Casimir bounds for a Heisenberg magnet on an infinite decorated chain of four sites per cell

Site i has spin sᵢ and spin vector Sᵢ (ħ = 1). H is the sum of h over all shifts of the site numbers by multiples of 4. Enclose the ground-state energy per cell, e₀, for
  (a) h = 4S₁·S₂ + 4S₁·S₄ + 4S₁·S₆ + 5S₂·S₃ + S₂·S₅ + S₂·S₇ + 4S₄·S₅, with all spins 3/2
  (b) h = S₁·S₂ + 2S₁·S₄ + S₁·S₆ + 2S₂·S₃ + S₂·S₅ + 2S₂·S₇ + S₄·S₅, with spin 1 on sites 1 and 3; 3/2 on sites 2 and 4
  (c) h = S₁·S₂ + S₁·S₄ + S₁·S₆ + S₂·S₃ + S₂·S₅ + S₂·S₇ + S₄·S₅, with all spins 3/2
  (d) h = S₁·S₂ + 2S₁·S₄ + 2S₁·S₆ + 2S₂·S₃ + 2S₂·S₅ + S₂·S₇ + 2S₄·S₅, with all spins 3/2

(a) Giving each term its own lowest eigenvalue, e₀ ≥ −345/4. Larger blocks can do better, and the addition of angular momenta solves some of them. Translates of a term count as the same term.

If the spins of two groups of sites add up to p ≥ q, the scalar product of their spin vectors is at least −q(p + 1). Allowing stars (a site with some of its neighbours), write h as the sum of the left sides in
  4S₂·S₃ ≥ −4·(3/2)·(5/2) = −15
  S₅·(S₄ + S₈) ≥ −(3/2)·4 = −6
  3S₅·(S₄ + S₆ + S₈ + S₁₀) ≥ −3·(3/2)·7 = −63/2
  S₆·(S₁ + S₅ + S₇ + S₉ + S₁₁) ≥ −(3/2)·(17/2) = −51/4
The shared terms add up: 4 + 1 = 5 for S₂·S₃; 1 + 3 = 4 for S₄·S₅, S₁·S₄; 3 + 1 = 4 for S₁·S₂, S₁·S₆. So e₀ ≥ −261/4 = −65.25. Allowing bipartite blocks (two groups with every bond between them) gains nothing.

For an upper bound, take the state, repeated every four sites, with
  S₁ᶻ = S₃ᶻ = −3/2, S₂ᶻ = S₄ᶻ = 3/2
A bond between separate factors of the state gives ⟨Sᵢᶻ⟩⟨Sⱼᶻ⟩. This gives ⟨h⟩ = 4·(−3/2)·(3/2) + 4·(−3/2)·(3/2) + 4·(−3/2)·(3/2) + 5·(3/2)·(−3/2) + (3/2)·(−3/2) + (3/2)·(−3/2) + 4·(3/2)·(−3/2) = −207/4 = −51.75.

Hence −65.25 ≤ e₀ ≤ −51.75, a gap of 26% of the trial energy's depth below the spectrum's mean (at 0).

(b) Term by term, e₀ ≥ −25.

Allowing stars, write h as the sum of the left sides in
  S₁·S₄ ≥ −1·(5/2) = −5/2
  S₅·(S₂ + S₄ + S₆ + S₈ + S₁₀) ≥ −1·(17/2) = −17/2
  2S₇·(S₂ + S₆) ≥ −2·1·4 = −8
Here 1 + 1 = 2 for S₁·S₄. So e₀ ≥ −19. Allowing bipartite blocks gains nothing.

For an upper bound, take the state, repeated every eight sites, with
  S₈ + S₁₄ + S₁₈ + S₂₀ (spin 6) and S₁₇ + S₁₉ (spin 2) coupled to spin 4 down, with scalar product −14 and ⟨S₈ᶻ⟩ = ⟨S₁₄ᶻ⟩ = ⟨S₁₈ᶻ⟩ = ⟨S₂₀ᶻ⟩ = −7/5, ⟨S₁₇ᶻ⟩ = ⟨S₁₉ᶻ⟩ = 4/5
  S₅ᶻ = S₇ᶻ = 1
In a group of sites at its largest spin p, Sᵢ acts as sᵢ/p times the group's spin, and an inner bond gives sᵢsⱼ. The moments follow from a rule: if spins p and q are coupled to total spin S with Sᶻ = S, the first has the mean z component [S(S+1) + p(p+1) − q(q+1)]/(2S + 2). Two cells give e₀ ≤ [−7/4 + 2·(−7/4) + (4/5)·(−7/5) + 2·(−7/4) − 7/5 + 2·(−7/5) − 7/5 − 7/5 + 2·(−7/5) − 7/5 + 2·(−7/5) − 7/4 + 2·(−7/4) + (−7/5)·(4/5)]/2 = −15.12.

Hence −19 ≤ e₀ ≤ −15.12, a gap of 26% of the trial energy's depth below the spectrum's mean (at 0).

(c) Term by term, e₀ ≥ −105/4.

Allowing stars, write h as the sum of the left sides in
  S₅·(S₄ + S₈) ≥ −(3/2)·4 = −6
  S₆·(S₁ + S₅ + S₇ + S₉ + S₁₁) ≥ −(3/2)·(17/2) = −51/4
So e₀ ≥ −75/4 = −18.75. Allowing bipartite blocks gains nothing.

For an upper bound, take the state, repeated every four sites, with
  S₁ᶻ = S₃ᶻ = 3/2, S₂ᶻ = S₄ᶻ = −3/2
This gives ⟨h⟩ = (3/2)·(−3/2) + (3/2)·(−3/2) + (3/2)·(−3/2) + (−3/2)·(3/2) + (−3/2)·(3/2) + (−3/2)·(3/2) + (−3/2)·(3/2) = −63/4 = −15.75.

Hence −18.75 ≤ e₀ ≤ −15.75, a gap of 19% of the trial energy's depth below the spectrum's mean (at 0).

(d) Term by term, e₀ ≥ −45.

Allowing stars, write h as the sum of the left sides in
  S₂·S₃ ≥ −(3/2)·(5/2) = −15/4
  S₅·(S₄ + S₈) ≥ −6
  S₅·(S₂ + S₄ + S₆ + S₈ + S₁₀) ≥ −51/4
  S₆·(S₁ + S₇ + S₉ + S₁₁) ≥ −(3/2)·7 = −21/2
Here 1 + 1 = 2 for S₂·S₃, S₄·S₅, S₁·S₄, S₂·S₅, S₁·S₆. So e₀ ≥ −33. Allowing bipartite blocks gains nothing.

For an upper bound, take the state, repeated every four sites, with
  S₁ᶻ = S₃ᶻ = 3/2, S₂ᶻ = S₄ᶻ = −3/2
This gives ⟨h⟩ = (3/2)·(−3/2) + 2·(3/2)·(−3/2) + 2·(3/2)·(−3/2) + 2·(−3/2)·(3/2) + 2·(−3/2)·(3/2) + (−3/2)·(3/2) + 2·(−3/2)·(3/2) = −27.

Hence −33 ≤ e₀ ≤ −27, a gap of 22% of the trial energy's depth below the spectrum's mean (at 0).